A bulk donor with spin–orbit coupling along one axis, in a Zeeman field

In effective atomic units, H = ½p² + σ_yp_z − 0.2σ_z − 1/r, with Pauli matrices σ. Enclose E, the lowest level with L_z = m = 0 and odd parity under z → −z combined with σ_z, in the 3D continuum.

Bounds, including intermediate ones, are rounded outwards (lower ones down, upper ones up). Gaps and percentages come from the printed numbers.

Without the attraction, H₀ has the lowest band ½p² − √(p_z² + 0.2²). At its minimum the spin makes an angle with the field whose cosine is 0.2, and the energy is E₀ = −1²/2 − 0.2²/2 = −0.52.

Absorbing the coupling into a matrix gauge field costs at most 1/2, so the diamagnetic inequality gives E ≥ −0.5 − 0.5 − 0.2 = −1.2. Giving 0.25p² to the attraction puts its lowest level in this sector, n = 1, at −0.5/0.5. Then the band of H₀ − 0.25p² starts at −1²/1 − 0.5·0.2²/2 = −1.01. Together, E ≥ −2.0100. From above, the trial function e^(−λr) with nℓ, spin = 1s, ↓ has ⟨H⟩ = 0.5λ² − λ + 0.2, and λ = 1 gives E ≤ −0.3.

To prove E ≥ ε, show that H − ε has no negative eigenvalue. For a share t of the kinetic energy, write H − ε = [t(p² + λ²)/2 − 1/r] + W. The bracket is diagonal in the Sturmians, which are Coulomb functions with the common exponent λ and ⟨1/r⟩ = 1. Its entries are tλn − 1, with n = radial nodes + ℓ + 1, so only the first few are negative. If W ≥ 0, then W ≥ WP(PWP)⁻¹PW for any projector P (Aronszajn), and with P on a few Sturmians that leaves a finite matrix. For one function φ, with w = ⟨s, Wφ⟩ on each Sturmian s, the determinant changes sign, so that one negative eigenvalue is lifted, if ⟨φ, Wφ⟩ + Σw²/(tλn − 1) < 0. Sturmians left out of a table have w = 0.

Take t = 0.41, λ = 1.5 and ε = −1.35. Then the band of H₀ − 0.205p² starts at −1²/1.18 − 0.59·0.2²/2 ≥ −0.85926. That is at least ε + tλ²/2 = −0.88875, so W ≥ 0. For the single Sturmian φ with nℓ, spin = 1s, ↓,
  Wφ = [0.885/r + 0.225 + σ_yp_z − 0.2σ_z]φ.
The table has each operator's element between s and φ at λ = 1. By scaling, w is their sum with the weights 0.225/1.5 = 0.15, 1 and −0.2/1.5 ≈ −0.13333, plus 0.885 for s = φ.
s (nℓ, spin) | overlap | σ_yp_z | σ_z | w | tλn − 1 | w²/(tλn − 1)
1s, ↓ | 1 | 0 | −1 | 1.1683 | −0.385 | −3.5453
2s, ↓ | −√2/2 | 0 | √2/2 | −0.20034 | 0.23 | 0.17450
2p, ↑ | 0 | √2/2 | 0 | 0.70711 | 0.23 | 2.1739
The last column and ⟨φ, Wφ⟩ = 1.1683 add up to −0.029 < 0. That lifts the bracket's only negative entry, so E ≥ −1.35.

Now P takes all Sturmians with n ≤ N. The upper bound is Rayleigh–Ritz's in the same shells, with its own λ, and both are checked in interval arithmetic.
N | functions | λ | t | lower | upper | gap/binding | seconds, given λ
1 | 1 | 1.6 | 0.39 | −1.34 | −0.30 | 2.3 | 0.009
2 | 3 | 1.5 | 0.33 | −1.14 | −0.79 | 0.77 | 0.009
3 | 6 | 1.4 | 0.3 | −1.023 | −0.924 | 0.22 | 0.009
5 | 15 | 1.4 | 0.276 | −0.9771 | −0.9700 | 0.016 | 0.01
7 | 28 | 1.4 | 0.275 | −0.97411 | −0.97369 | 9.3e-4 | 0.01
10 | 55 | 1.4 | 0.275 | −0.9739405 | −0.9739353 | 1.1e-5 | 0.02
14 | 105 | 1.4 | 0.27 | −0.973938406 | −0.973938394 | 2.6e-8 | 0.02
The binding energy obeys 0.453938394 ≤ E₀ − E ≤ 0.453938406, and relative gaps use its lower end. The earlier lower bounds fall short of the best upper one by 50% (diamagnetic inequality), 228% (shared kinetic energy) and 83% (one-function projection).

Perturbation theory from −1/2 adds 0.2 at first order, and −0.5 (ℓ = 1) at second order. Its total, −0.800, is above the best upper bound by 38% of the binding energy.

Keeping only the lowest angular momenta, at N = 10 and the same λ, with t searched afresh:
max ℓ | its weight in ψ at N = 14 (uncertified) | lower | upper
0 | 0.3701 | −1.34 | −0.30
1 | 0.4432 | −1.13 | −0.81
2 | 0.1240 | −1.016 | −0.931
3 | 0.0488 | −0.988 | −0.962
4 | 0.0100 | −0.9766 | −0.9711

The best Ritz function's moments (uncertified), with the first trial's in brackets, are ⟨1/r⟩ ≈ 0.894 (1.00), ⟨r⟩ ≈ 1.66 (1.50), ⟨σ_yp_z⟩ ≈ −1.06 (0) and ⟨σ_z⟩ ≈ −0.00930 (−1.00).

Other levels, bounded the same way:
sector | level | lower | upper | level − E ≥ | ≤
m = 0, even parity | 1 | −1.07232 | −1.07231 | −0.09839 | −0.09837
m = 1, even parity | 1 | −0.64806 | −0.64805 | 0.32587 | 0.32589
m = 1, odd parity | 1 | −0.64451 | −0.64450 | 0.32942 | 0.32944

Varying the Zeeman field:
Zeeman field | E₀ | binding at least | at most
0 | −0.5 | 0.49999 | 0.50001
0.1 | −0.505 | 0.47593 | 0.47594
0.2 | −0.52 | 0.45393 | 0.45394
0.4 | −0.58 | 0.41584 | 0.41585
0.8 | −0.82 | 0.34685 | 0.34686